Anticommutators of three-fermion operators for the Hubbard model on an infinite decorated chain of four sites per cell

The number of electrons is free. h is the hopping below for each spin, plus U(n↑ − ½)(n↓ − ½) on each site of one cell. H is the sum of h over all shifts of the site numbers by multiples of 4. Enclose the ground-state energy per cell, e₀, for
  (a) the hopping (−4c₁†c₂ − c₂†c₃ − 4c₃†c₄ − 4c₃†c₈ − 4c₄†c₇ − c₄†c₈ + h.c.), with U = 8, 24, 24, 24 site by site
  (b) the hopping (−4c₁†c₂ − 2c₂†c₃ − 3c₃†c₄ − 2c₃†c₈ − 2c₄†c₇ − 3c₄†c₈ + h.c.), with U = 8
  (c) the hopping (−4c₁†c₂ − 4c₂†c₃ − c₃†c₄ − c₃†c₈ − 2c₄†c₇ − 2c₄†c₈ + h.c.), with U = 8, 16, 16, 16 site by site
  (d) the hopping (−c₁†c₂ − 3c₂†c₃ − c₃†c₄ − 2c₃†c₈ − c₄†c₇ − 2c₄†c₈ + h.c.), with U = 8

Bounds are rounded outwards (lower ones down, upper ones up). Percentages come from the rounded numbers as printed.

(a) For the annihilator χ of one site and spin, let ζ = 2n − 1 for the opposite spin there. Let η be (U/8)ζχ plus each neighbour's annihilator times a share of that bond's hopping. Then η†η + ηη† is the number r², the sum of the squared coefficients. With A = rχ + η and B = rχ − η, A†A + BB† = 2r(r + K), where K is the site's shares of the bonds plus half its interaction. So K ≥ −r. Take, for one translate of each site,
  at c₁, η = ζc₁ − c₂, r² = 1 + 1 = 2
  at c₂, η = 3ζc₂ − 3c₁ − (1/2)c₃, r² = 9 + 9 + 1/4 = 73/4
  at c₇, η = 3ζc₇ − 2c₄ − (1/2)c₆ − 2c₈ − 2c₁₂, r² = 9 + 4 + 1/4 + 4 + 4 = 85/4
  at c₈, η = 3ζc₈ − 2c₃ − (1/2)c₄ − 2c₇ − 2c₁₁ − (1/2)c₁₂, r² = 9 + 4 + 1/4 + 4 + 4 + 1/4 = 43/2
Each bond's two shares add up to its hopping, so H is the sum of the K over sites and spins, and e₀ ≥ −2(√2 + √73/2 + √85/2 + √86/2) = −2√2 − √73 − √85 − √86 ≥ −29.8656.

For an upper bound, use a product of dimers, between which hopping has mean 0. A dimer with hopping t and repulsions U and U′ has the ground-state energy −√(4t² + (U + U′)²/16), and a lone electron has −U/4. Take the dimers 1–2 and 4–7 in every cell. Then e₀ ≤ −√(64 + 64) − √(64 + 144) = −8√2 − 4√13 ≤ −25.7359.

Hence −29.8656 ≤ e₀ ≤ −25.7359, a gap of 72% of the trial energy's depth below the level of separate atoms (at −20).

(b) Take, for one translate of each site,
  at c₁, η = ζc₁ − (3/2)c₂, r² = 1 + 9/4 = 13/4
  at c₂, η = ζc₂ − (5/2)c₁ − c₃, r² = 1 + 25/4 + 1 = 33/4
  at c₇, η = ζc₇ − (1/2)c₄ − c₆ − c₈ − (1/2)c₁₂, r² = 1 + 1/4 + 1 + 1 + 1/4 = 7/2
  at c₈, η = ζc₈ − (3/2)c₃ − (3/2)c₄ − 2c₇ − (3/2)c₁₁ − (3/2)c₁₂, r² = 1 + 9/4 + 9/4 + 4 + 9/4 + 9/4 = 14
So e₀ ≥ −2(√13/2 + √33/2 + √14/2 + √14) = −√13 − 3√14 − √33 ≥ −20.5751.

Take the dimers 1–2 and 3–4 in every cell. Then e₀ ≤ −√(64 + 16) − √(36 + 16) = −4√5 − 2√13 ≤ −16.1553.

Hence −20.5751 ≤ e₀ ≤ −16.1553, a gap of 54% of the trial energy's depth below the level of separate atoms (at −8).

(c) Take, for one translate of each site,
  at c₁, η = ζc₁ − c₂, r² = 1 + 1 = 2
  at c₂, η = 2ζc₂ − 3c₁ − (5/2)c₃, r² = 4 + 9 + 25/4 = 77/4
  at c₇, η = 2ζc₇ − c₄ − (3/2)c₆ − (1/2)c₈ − (1/2)c₁₂, r² = 4 + 1 + 9/4 + 1/4 + 1/4 = 31/4
  at c₈, η = 2ζc₈ − (1/2)c₃ − c₄ − (1/2)c₇ − c₁₁ − c₁₂, r² = 4 + 1/4 + 1 + 1/4 + 1 + 1 = 15/2
So e₀ ≥ −2(√2 + √77/2 + √31/2 + √30/2) = −2√2 − √30 − √31 − √77 ≥ −22.6484.

Take the dimers 1–2 and 4–7 in every cell. Then e₀ ≤ −√(64 + 36) − √(16 + 64) = −10 − 4√5 ≤ −18.9442.

Hence −22.6484 ≤ e₀ ≤ −18.9442, a gap of 75% of the trial energy's depth below the level of separate atoms (at −14).

(d) Take, for one translate of each site,
  at c₁, η = ζc₁ − (1/2)c₂, r² = 1 + 1/4 = 5/4
  at c₂, η = ζc₂ − (1/2)c₁ − c₃, r² = 1 + 1/4 + 1 = 9/4
  at c₇, η = ζc₇ − (1/2)c₄ − 2c₆ − (1/2)c₈ − c₁₂, r² = 1 + 1/4 + 4 + 1/4 + 1 = 13/2
  at c₈, η = ζc₈ − c₃ − c₄ − (1/2)c₇ − (1/2)c₁₁ − c₁₂, r² = 1 + 1 + 1 + 1/4 + 1/4 + 1 = 9/2
So e₀ ≥ −2(√5/2 + 3/2 + √26/2 + 3√2/2) = −3 − 3√2 − √5 − √26 ≥ −14.5778.

Take the dimers 2–3, 6–7 and 8–12, repeated every eight sites, and one electron on each remaining site. Averaging over two cells, e₀ ≤ (−√(36 + 16) − √(36 + 16) − √(16 + 16) − 2 − 2)/2 = −2 − 2√2 − 2√13 ≤ −12.0395.

Hence −14.5778 ≤ e₀ ≤ −12.0395, a gap of 63% of the trial energy's depth below the level of separate atoms (at −8).